Ground-state bootstrap of a Fermi–Pasta–Ulam–Tsingou chain with fixed ends

On the whole of ℝ², with ħ = 1, H = ½(p_x² + p_y²) + V and
  V = 0.1[x³ + (y − x)³ − y³] + 0.5[x⁴ + (y − x)⁴ + y⁴] + 0.25y².
Bound the ground energy E₀ on both sides.

Bounds, including derived ones, are rounded outwards (lower ones down, upper ones up). Widths, growth factors and percentages come from the printed numbers, and keep two significant digits.

Expanded, V = x⁴ − 2x³y + 3x²y² − 2xy³ + y⁴ + 0.3x²y − 0.3xy² + 0.25y². The partial derivatives of V are
  V_x = 4x³ − 6x²y + 6xy² − 2y³ + 0.6xy − 0.3y²
  V_y = −2x³ + 6x²y − 6xy² + 4y³ + 0.3x² − 0.6xy + 0.5y
Stationarity, ⟨[H, O]⟩ = 0, gives
  O = xp_x: ⟨p_x²⟩ = 4⟨x⁴⟩ − 6⟨x³y⟩ + 6⟨x²y²⟩ − 2⟨xy³⟩ + 0.6⟨x²y⟩ − 0.3⟨xy²⟩
  O = yp_y: ⟨p_y²⟩ = −2⟨x³y⟩ + 6⟨x²y²⟩ − 6⟨xy³⟩ + 4⟨y⁴⟩ + 0.3⟨x²y⟩ − 0.6⟨xy²⟩ + 0.5⟨y²⟩
  O = p_x: 4⟨x³⟩ − 6⟨x²y⟩ + 6⟨xy²⟩ − 2⟨y³⟩ + 0.6⟨xy⟩ − 0.3⟨y²⟩ = 0
  O = p_y: −2⟨x³⟩ + 6⟨x²y⟩ − 6⟨xy²⟩ + 4⟨y³⟩ + 0.3⟨x²⟩ − 0.6⟨xy⟩ + 0.5⟨y⟩ = 0
So E₀ = ⟨ε⟩, with ε = 3x⁴ − 6x³y + 9x²y² − 6xy³ + 3y⁴ + 0.75x²y − 0.75xy² + 0.5y².

Every state has ⟨O†O⟩ ≥ 0, and the ground state also has ⟨O†[H, O]⟩ ≥ 0, as O cannot lower its energy. For O = ∂_x + W, with a polynomial W, these are ⟨P⟩ ≥ 0 and ⟨N⟩ ≥ 0, where
  P = xV_x + W² − W_x, N = ½V_xx − 2WV_x + 0.5|∇W|², and likewise in the other variables.

From below:
  O = ∂_x + 1.5x − 0.4y + 0.1xy: P₁ = 4x⁴ − 6x³y + 6.01x²y² − 2xy³ + 0.9x²y − 0.38xy² + 2.25x² − 1.2xy + 0.16y² − 0.1y − 1.5
  O = ∂_y − 0.4x + 1.7y + 0.1x² − 0.1xy: P₂ = 0.01x⁴ − 2.02x³y + 6.01x²y² − 6xy³ + 4y⁴ − 0.08x³ + 0.72x²y − 0.94xy² + 0.16x² − 1.36xy + 3.39y² + 0.1x − 1.7
  ε − 0.5P₁ − 0.5P₂ = 0.995x⁴ − 1.99x³y + 2.99x²y² − 2xy³ + y⁴ + 0.04x³ − 0.06x²y − 0.09xy² − 1.205x² + 1.28xy − 1.275y² − 0.05x + 0.05y + 1.6
This equals 1.13 + vᵀGv, where the positive pivots of G's Gaussian elimination show that it is a sum of squares:
  v = (y², xy, x², y, x, 1), G = [1, −1, 0.9, 0, 0.003, −0.66; −1, 1.19, −0.995, −0.048, −0.008, 0.66; 0.9, −0.995, 0.995, −0.022, 0.02, −0.63; 0, −0.048, −0.022, 0.045, −0.02, 0.025; 0.003, −0.008, 0.02, −0.02, 0.055, −0.025; −0.66, 0.66, −0.63, 0.025, −0.025, 0.47], pivots ≈ 1.0, 0.19, 0.14, 0.017, 0.038, 0.014
Hence E₀ ≥ 1.13.

Give weight 1 to x and y and weight 2 to each momentum. Both conditions, for all O up to a total weight, and stationarity, for products of two such O, form a semidefinite program in the moments. Its least and greatest ⟨H⟩ bound E₀, and its duals are checked exactly. The width between the bounds is relative to the zero-point energy, E₀ − min V ≈ 1.49.

constraints | free moments | lower | upper | width | seconds
⟨V⟩ with position moments only | 14 | −0.0001 | none | — | 0.02
weight 2, without ⟨O†[H, O]⟩ ≥ 0 | 11 | 1.21 | none | — | 0.02
weight 2 (8 operators) | 15 | 1.21 | 1.93 | 0.48 | 0.03
weight 3 (16 operators) | 33 | 1.4925 | 1.525 | 0.022 | 0.09
weight 4 (30 operators) | 50 | 1.4949006 | 1.49515 | 1.7×10⁻⁴ | 0.4
weight 5 (50 operators) | 83 | 1.49490988 | 1.49491018 | 2.0×10⁻⁷ | 2

Trial states give E₀ ≤ 1.61 (Hartree product) and E₀ ≤ 1.49490991 (44 oscillator states a variable). The bootstrap's upper bound passes the first at weight 3.

With constraints left out at weight 4, each bound's distance from the opposite end of the best interval, [1.49490988, 1.49490991], grows by the factor in brackets:

restriction | lower | upper
momenta appear in no product | 1.4872 (×830) | 1.89 (×1600)
no product of two momenta | 1.494823 (×9.3) | 1.49525 (×1.4)
no O above weight 2 mixes variables | 1.480 (×1600) | 1.527 (×130)
⟨O†O⟩ only to weight 3 | 1.4934 (×160) | 1.5022 (×30)
no O of weight 4 acts on x | 1.4938 (×120) | 1.512 (×71)

The same constraints bound other means. The further columns are uncertified.

mean of | certified at weight 4 | a loose optimum at weight 2, without ⟨O†[H, O]⟩ ≥ 0 | Hartree product state
x | [0.00443, 0.00461] | 0.0044 | 0.011
y | [−0.00571, −0.00554] | −0.0081 | −0.010
x² | [0.29445, 0.29466] | 0.36 | 0.25
y² | [0.27749, 0.27766] | 0.32 | 0.23
xy | [0.08401, 0.08413] | 0.081 | −0.00011
x⁴ | [0.24116, 0.24131] | 0.20 | 0.17
p_x² | [0.94636, 0.94656] | 0.75 | 1.02

The covariance of x and y is in [0.08403, 0.08416], so they are correlated. The variance of x is at least 0.294, so the dipole sum rule makes its polarizability at least 4 × 0.294² ≥ 0.345. A Gaussian with variances 0.24 and 0.23, centred at (0.01, −0.01), gives E₀ ≤ 1.619, above the best upper bound by 8.3% of the zero-point energy.